Replacing the long-range repulsion in a 14-dot piece of the square lattice by a short-range lower bound

The dots, with one orbital each, lie on a square grid:

 1   2   3
 4   5   6   7
 8   9  10  11
    12  13  14

The 20 nearest-neighbour bonds are 1–2–3, 4–5–6–7, 8–9–10–11, 12–13–14, 1–4, 2–5, 3–6, 4–8, 5–9, 6–10, 7–11, 9–12, 10–13 and 11–14. The Hamiltonian is H = −t Σ hᵢⱼ + U Σ nᵢ↑nᵢ↓ + Σ Vᵢⱼnᵢnⱼ, where hᵢⱼ = Σσ (c†ᵢσ cⱼσ + h.c.) hops along a bond. Here t = 1 and U = 8, so energies are in units of t. The last sum has each pair of dots once. At r spacings apart, Vᵢⱼ is 4/r rounded to 0.01.

E₀ is the lowest energy of this finite extended Hubbard model with three electrons. How much of the repulsion can a short-range model keep, while staying below it as an operator?

Bounds are rounded outwards (lower ones down, upper ones up), and the uniform repulsion W is rounded down. Errors come from the printed numbers.

Up to one-body terms the repulsion is ½Σᵢⱼ Vᵢⱼnᵢnⱼ, with Vᵢᵢ = U. Its rows for inequivalent dots are:
dot 1: 8.00, 4.00, 2.00, 4.00, 2.83, 1.79, 1.26, 2.00, 1.79, 1.41, 1.11, 1.26, 1.11, 0.94
dot 2: 4.00, 8.00, 4.00, 2.83, 4.00, 2.83, 1.79, 1.79, 2.00, 1.79, 1.41, 1.33, 1.26, 1.11
dot 3: 2.00, 4.00, 8.00, 1.79, 2.83, 4.00, 2.83, 1.41, 1.79, 2.00, 1.79, 1.26, 1.33, 1.26
dot 5: 2.83, 4.00, 2.83, 4.00, 8.00, 4.00, 2.00, 2.83, 4.00, 2.83, 1.79, 2.00, 1.79, 1.41
dot 6: 1.79, 2.83, 4.00, 2.00, 4.00, 8.00, 4.00, 1.79, 2.83, 4.00, 2.83, 1.79, 2.00, 1.79

Put xᵢ = nᵢ − ρᵢ, with ρ = (0.31, 0.26, 0.15, 0.26, 0.18, 0.19, 0.15, 0.15, 0.19, 0.18, 0.26, 0.15, 0.26, 0.31) rounded from the symmetry-averaged density of H's numerical ground state, so that Σxᵢ = 0; all eigenvalues below are on such neutral vectors. If V − W is positive semidefinite on them, dropping ½x·(V − W)x can only lower the energy. This is Onsager's argument, and it leaves the repulsion W and a one-body potential. The simpler model's ground state, tried in the full H, also gives an upper bound. A uniform on-site W can be as large as V's least eigenvalue, 2.004, whose charge pattern is (0.13, −0.23, 0.16, −0.23, 0.41, −0.39, 0.16, 0.16, −0.39, 0.41, −0.23, 0.16, −0.23, 0.13). With W = 2, the dropped term's mean in H's numerical ground state is spread over V's eigenvectors as follows.

eigenvalue v | ⟨x²⟩ along it | ½(v − 2)⟨x²⟩
2.004 | 0.2005 | 0.0004
2.494 | 0.2420 | 0.060
3.034 | 0.1812 | 0.094
3.270 | 0.2072 | 0.132
3.380 | 0.2632 | 0.182
4.029 | 0.1693 | 0.172
4.132 | 0.2523 | 0.269
5.059 | 0.2399 | 0.367
5.624 | 0.1550 | 0.281
6.770 | 0.1559 | 0.372
7.974 | 0.1371 | 0.410
11.484 | 0.0937 | 0.444
14.128 | 0.0556 | 0.337

A small semidefinite program then chooses, for each of three ranges, a W that is positive semidefinite on neutral vectors and makes that mean nearly least, and V − W ⪰ 0 is checked exactly after rounding. The table has one entry of each symmetry class where some W isn't 0.

dot or pair | V | W on-site | W up to one bond | W up to two bonds
1 | 8.00 | 3.91 | 5.78 | 6.59
2 | 8.00 | 1.31 | 4.43 | 5.62
3 | 8.00 | 3.72 | 4.35 | 5.69
5 | 8.00 | 2.08 | 3.57 | 5.94
6 | 8.00 | 1.48 | 3.59 | 5.31
1–2 | 4.00 | 0 | 1.42 | 2.25
2–3 | 4.00 | 0 | 1.13 | 1.84
2–5 | 4.00 | 0 | 0.57 | 2.02
3–6 | 4.00 | 0 | 0.69 | 1.60
5–6 | 4.00 | 0 | 0.67 | 1.81
1–3 | 2.00 | 0 | 0 | 0.45
1–5 | 2.83 | 0 | 0 | 1.28
2–4 | 2.83 | 0 | 0 | 0.73
2–6 | 2.83 | 0 | 0 | 0.57
2–9 | 2.00 | 0 | 0 | 0.04
3–5 | 2.83 | 0 | 0 | 0.91
3–7 | 2.83 | 0 | 0 | 0.78
3–10 | 2.00 | 0 | 0 | 0.17
5–10 | 2.83 | 0 | 0 | 0.83
6–9 | 2.83 | 0 | 0 | 0.60

Each interacting model's energy is certified by Cholesky factorization in every spin sector, in about 0.1 s. The best determinant found gives −1.297, which is 0.441 above the last row's upper bound. Errors are measured from that bound, as shares of this correlation energy.

W | largest eigenvalue of V − W | dropped term's mean in H's state | Σ⟨nᵢ↑nᵢ↓⟩ in the simpler model | E₀ ≥ | E₀ ≤ | lower bound's error
none (Hartree) | 14.13 | 5.471 | 0.14 | −7.762 | −0.677 | 1366%
uniform on-site | 12.13 | 3.120 | 0.07 | −5.182 | −1.228 | 781%
on-site | 11.87 | 2.601 | 0.08 | −4.693 | −1.234 | 670%
up to one bond | 7.21 | 0.969 | 0.03 | −2.807 | −1.610 | 242%
up to two bonds | 2.69 | 0.281 | 0.02 | −2.034 | −1.723 | 67%
all of V | 0.00 | 0.000 | 0.02 | −1.739 | −1.738 | –

Cutting V off in the fluctuations x, while keeping the one-body potential, isn't safe. Taking U alone or U and the bonds' Vᵢⱼ as W leaves least eigenvalues of −6.00 and −5.23 in V − W, and gives energies of about 1.996 and −0.698, both above E₀.